A Landau-level droplet of ten bosons at L = 38 with contact repulsion: bounds from smaller clusters

Ten bosons in the plane are restricted to one Landau level, with orbitals of angular momentum 0, 1, 2, … and total angular momentum L = 38, which leaves 12,690 states. A pair of relative angular momentum m (even) has the energy V_m = 1 at m = 0 and 0 beyond. Bound the least interaction energy E.

Bounds are rounded outwards (lower ones down, upper ones up), the certificate's constant down, and the first term of each S(x) up. Gaps come from the printed numbers.

The energy is Σ V_m n_m, where n_m ≥ 0 is the mean number of pairs with that m, so conditions on the n_m bound it from below. The m of the 45 pairs sum to 10/2 times the part of L that isn't in the centre of mass, so Σ m n_m ≤ 10·38/2 = 190, a mean m ≤ 38/9. That allows n₂ = 45, so it gives only E ≥ 0.

The guiding-centre structure factor at wave number √x is a mean square. Averaged over directions, that says S(x) = 5 exp(x/2) + Σ n_m L_m(x) ≥ 0, with Laguerre's L_m. With the first term rounded up, that optimum has S(1.5) ≈ 10.59 + 45·(−0.875) ≈ −28.8. Imposing it at 19 points up to x = 5 gives 3.02, at n₀ ≈ 3.02, n₂ ≈ 23.88, n₆ ≈ 7.14, n₈ ≈ 8.41, n₁₂ ≈ 1.78 and n₁₄ ≈ 0.773 (rounded afterwards). The rounded certificate is V_m ≥ 0.3557 − 0.03786 m + 0.4666 L_m(0.8) + 0.0471 L_m(1) + 0.09287 L_m(2) + 0.03766 L_m(2.5) for m = 0, 2, …, 38, so E ≥ 45·0.3557 − 0.03786·190 − 0.4666·7.46 − 0.0471·8.25 − 0.09287·13.6 − 0.03766·17.46 ≥ 3.02.

Clusters give another bound. Let e_k(M) be the least energy of k particles with angular momentum M. Any k of the ten have the same energy per pair as the whole, and a mean internal M ≤ 38(k − 1)/9, so the lower convex hull of e_k over all M ≤ 38 bounds that energy. Only M near the mean are listed, but the hull also takes in the others, bounded by diagonalization or by the hull for k − 1.
k = 3, mean M ≤ 76/9: the bound on e₃(6) is already 0, so there is no gain.
k = 4, mean M ≤ 38/3: the bound on e₄(12) is already 0, so there is no gain.
k = 5, mean M ≤ 152/9: for M = 12 to 21, e₅ ≥ 1.2296, 1.2296, 1.2296, 0.6294, 0.6294, 0.6294, 0.6294, 0.6294, 0, 0. The hull rests on M = 15 and 20, so E ≥ (45/10)·[(28/45)·0.6294 + (17/45)·0] ≥ 1.76.
k = 6, mean M ≤ 190/9: for M = 17 to 26, e₆ ≥ 2.1429, 1.7095, 1.7095, 1.1409, 1.1409, 1.1409, 1.1409, 0.6185, 0.6185, 0.6185. The hull rests on M = 20 and 24, so E ≥ (45/15)·[(13/18)·1.1409 + (5/18)·0.6185] ≥ 2.98.

From above, the best single configuration, in the orbitals 0² 4⁷ 10¹ (exponents are occupations), has n₀, n₂, …, n₁₄ ≈ 9.35, 15.09, 6.82, 4.31, 6.13, 1.30, 1.14, 0.86 and, from all its unrounded n_m, E ≤ 9.36. Diagonalization gives 5.56, 17.91, 5.20, 7.23, 4.73, 1.85, 1.34, 0.78 and E ≤ 5.56.
bound | largest matrix | E ≥ | gap/5.56 | time
pairs | 1 | 0.00 | 100% | –
pairs and S(x) | 1 | 3.02 | 46% | 20 ms
k = 3 | 21 | 0.00 | 100% | 10 ms
k = 4 | 72 | 0.00 | 100% | 10 ms
k = 5 | 221 | 1.76 | 68% | 40 ms
k = 6 | 1057 | 2.98 | 46% | 1 s

For L = 35 to 40, the best of these methods, rerun at each L, put E in [3.75, 6.28], [3.45, 6.26], [3.22, 5.90], [3.02, 5.56], [2.83, 5.50], [2.64, 5.16].